Bounds on the spin states of a linear bridge between formally t₂g³ and t₂g⁵ ions

The cluster has eight orbitals and 12 electrons, with model parameters in eV:
- ion A: orbitals xz, yz and xy at ε = −5, with yz raised by 0.3; U = 3, J = 0.5
- ligand L: orbitals x and y at ε = 0; no interaction
- ion B: orbitals xz, yz and xy at ε = −8, with yz raised by 0.3; U = 3, J = 0.5
Each atom has Σ εᵢnᵢ + U Σ nᵢ↑nᵢ↓, plus Kanamori's (U − 5J/2)nᵢnⱼ − 2J Sᵢ·Sⱼ + J(c†ᵢ↑c†ᵢ↓cⱼ↓cⱼ↑ + h.c.) for each pair of its orbitals. The hopping −t Σσ (c†ᵢσ cⱼσ + h.c.) has t = 0.6 for A(xz)–L(x), A(yz)–L(y), B(xz)–L(x) and B(yz)–L(y).

E(S) is this finite model's lowest energy with total spin S, measured from −29.9 eV, the rounded minimum without hopping. Which spin is lowest, and how much of the Hilbert space does a proof need?

Bounds are rounded outwards (lower ones down, upper ones up, after a tiny safety margin that can shift even round values). Unless stated otherwise, differences and percentages come from the printed numbers.

Write n(s) for an atom with n electrons and spin s. The atomic multiplets used below are
- A: 3(3/2) at −10.2; 3(1/2) at −8.7; 4(1) at −8.2 and −7.9; 5(1/2) at −4.4
- L: 0 for any filling
- B: 4(1) at −20.2; 4(0) at −19.346 and −19.2; 5(1/2) at −19.7 and −19.4; 6(0) at −17.4

Sort the states of spin S into classes by the multiplet on each atom. If a state's parts have lengths xₖ, then ⟨H⟩ ≥ Σ fₖxₖ² − 2Σ τₖₗxₖxₗ, where fₖ is class k's atomic energy and τₖₗ, for l < k, is the norm of the hopping between two classes. So this comparison matrix's lowest eigenvalue bounds E(S) from below. H also conserves the parity of the electron count in each of {A(xz), L(x), B(xz)}, {A(yz), L(y), B(yz)}, A(xy) and B(xy), so each parity sector can have its own matrix, and E(S) is at least the least of their bounds. Numerically a lowest state lies in (odd, even, odd, even) for S = 1 and 2. There the matrix has 38 classes for S = 1 and 10 classes for S = 2, of which the table lists the main ones.

class | A L B | f | τ to earlier rows, S = 1 | τ to earlier rows, S = 2 | x² at the bound, S = 1 | true weight
1 | 3(3/2) 4(0) 5(1/2) | 0 | – | – | 0.607 | 0.795
2 | 3(1/2) 4(0) 5(1/2) | 1.5 | – | no such state | 0.050 | 0.0002
3 | 4(1) 4(0) 4(1) | 1.5 | – | – | 0.018 | 0.004
4 | 4(1) 3(1/2) 5(1/2) | 2 | 0.600 to 1, 0.600 to 2, 0.600 to 3 | 0.600 to 1, 0.600 to 3 | 0.119 | 0.069
5 | 3(3/2) 3(1/2) 6(0) | 2.3 | 0.600 to 1 | 0.600 to 1 | 0.047 | 0.055
6 | 4(1) 3(1/2) 5(1/2) | −8.2 − 19.4 + 29.9 = 2.3 | 0.600 to 3 | 0.600 to 3 | 0.010 | 0.001
7 | 4(1) 3(1/2) 5(1/2) | −7.9 − 19.7 + 29.9 = 2.3 | 0.600 to 1, 0.600 to 2 | 0.600 to 1 | 0.078 | 0.055
8 | 4(1) 4(0) 4(0) | 2.5 | 0.600 to 4, 0.600 to 6 | no such state | 0.008 | 0.002
9 | 4(1) 4(0) 4(0) | 2.654 | 0.762 to 7 | no such state | 0.005 | 0.003
10 | 3(1/2) 3(1/2) 6(0) | 3.8 | 0.600 to 2 | no such state | 0.004 | 0.0002
11 | 4(1) 2(0) 6(0) | 4.3 | 0.600 to 4, 0.490 to 5, 0.600 to 6, 0.346 to 10 | no such state | 0.007 | 0.003
12 | 4(1) 2(1) 6(0) | 4.3 | 0.600 to 4, 0.346 to 5, 0.600 to 6, 0.490 to 10 | 0.600 to 4, 0.600 to 5, 0.600 to 6 | 0.007 | 0.002
13 | 4(1) 2(0) 6(0) | 4.6 | 0.693 to 5, 0.849 to 7, 0.490 to 10 | no such state | 0.009 | 0.005
14 | 5(1/2) 2(1) 5(1/2) | 5.8 | 0.600 to 4, 0.600 to 7 | 0.600 to 4, 0.600 to 7 | 0.006 | 0.003
the rest | … | … | … | … | 0.025 | 0.003

With their entries unrounded, the whole matrices' lowest eigenvalues are at least −0.649 and −0.459. Next, keep all states below a cut in f. Alone they give an upper bound. Keeping their coupling to the rest, whose own block is replaced by floors from its comparison matrix, gives a lower bound. For S = 1 the cuts keep 3, 102, 245 and 333 of 378 states. The last row is a verified diagonalization, and the others took 1.3 s in all.

method | E(1) | E(2)
classes by charge alone | ≥ −0.751 | ≥ −0.538
classes by multiplet | ≥ −1.304 | ≥ −0.558
classes by multiplet and parity | ≥ −0.649 | ≥ −0.459
cut at 1 eV | [−0.649, 0.001] | [−0.459, 0.001]
cut at 3 eV | [−0.543, −0.428] | [−0.459, −0.425]
cut at 6 eV | [−0.492, −0.487] | [−0.459, −0.458]
cut at 10 eV | [−0.492, −0.491] | [−0.459, −0.458]
all states | [−0.4913, −0.4912] | [−0.4582, −0.4581]

For S = 1 the multiplet bound in the sector shown misses the last row's upper end by 0.1578 eV, or 32% of |E(1)|, which measures the gain from hopping. Making the true state's couplings between classes all negative accounts for 1% of the unrounded slack; that part is interference around loops of classes. Finer classes needn't help: for S = 1 and 2, splitting the charge classes by multiplet lowers the bound. The ground state is a triplet, as the same diagonalization puts the spins not shown at or above 0.32 eV, and the quintet is 33.0 to 33.2 meV higher. Given its upper bound, the rows down to classes by multiplet and parity already exclude the other spin shown.

With every hopping scaled, the bound by multiplet and parity and a numerical eigenvector give these brackets.

factor | E(1) | E(2) | width/|E(1)|
0.25 | [−0.03135, −0.03080] | [−0.03065, −0.03064] | 1.8%
0.5 | [−0.1322, −0.1231] | [−0.12070, −0.12069] | 7.4%
1.5 | [−1.687, −1.100] | [−0.96210, −0.96209] | 53%
2 | [−3.006, −1.928] | [−1.58135, −1.58134] | 56%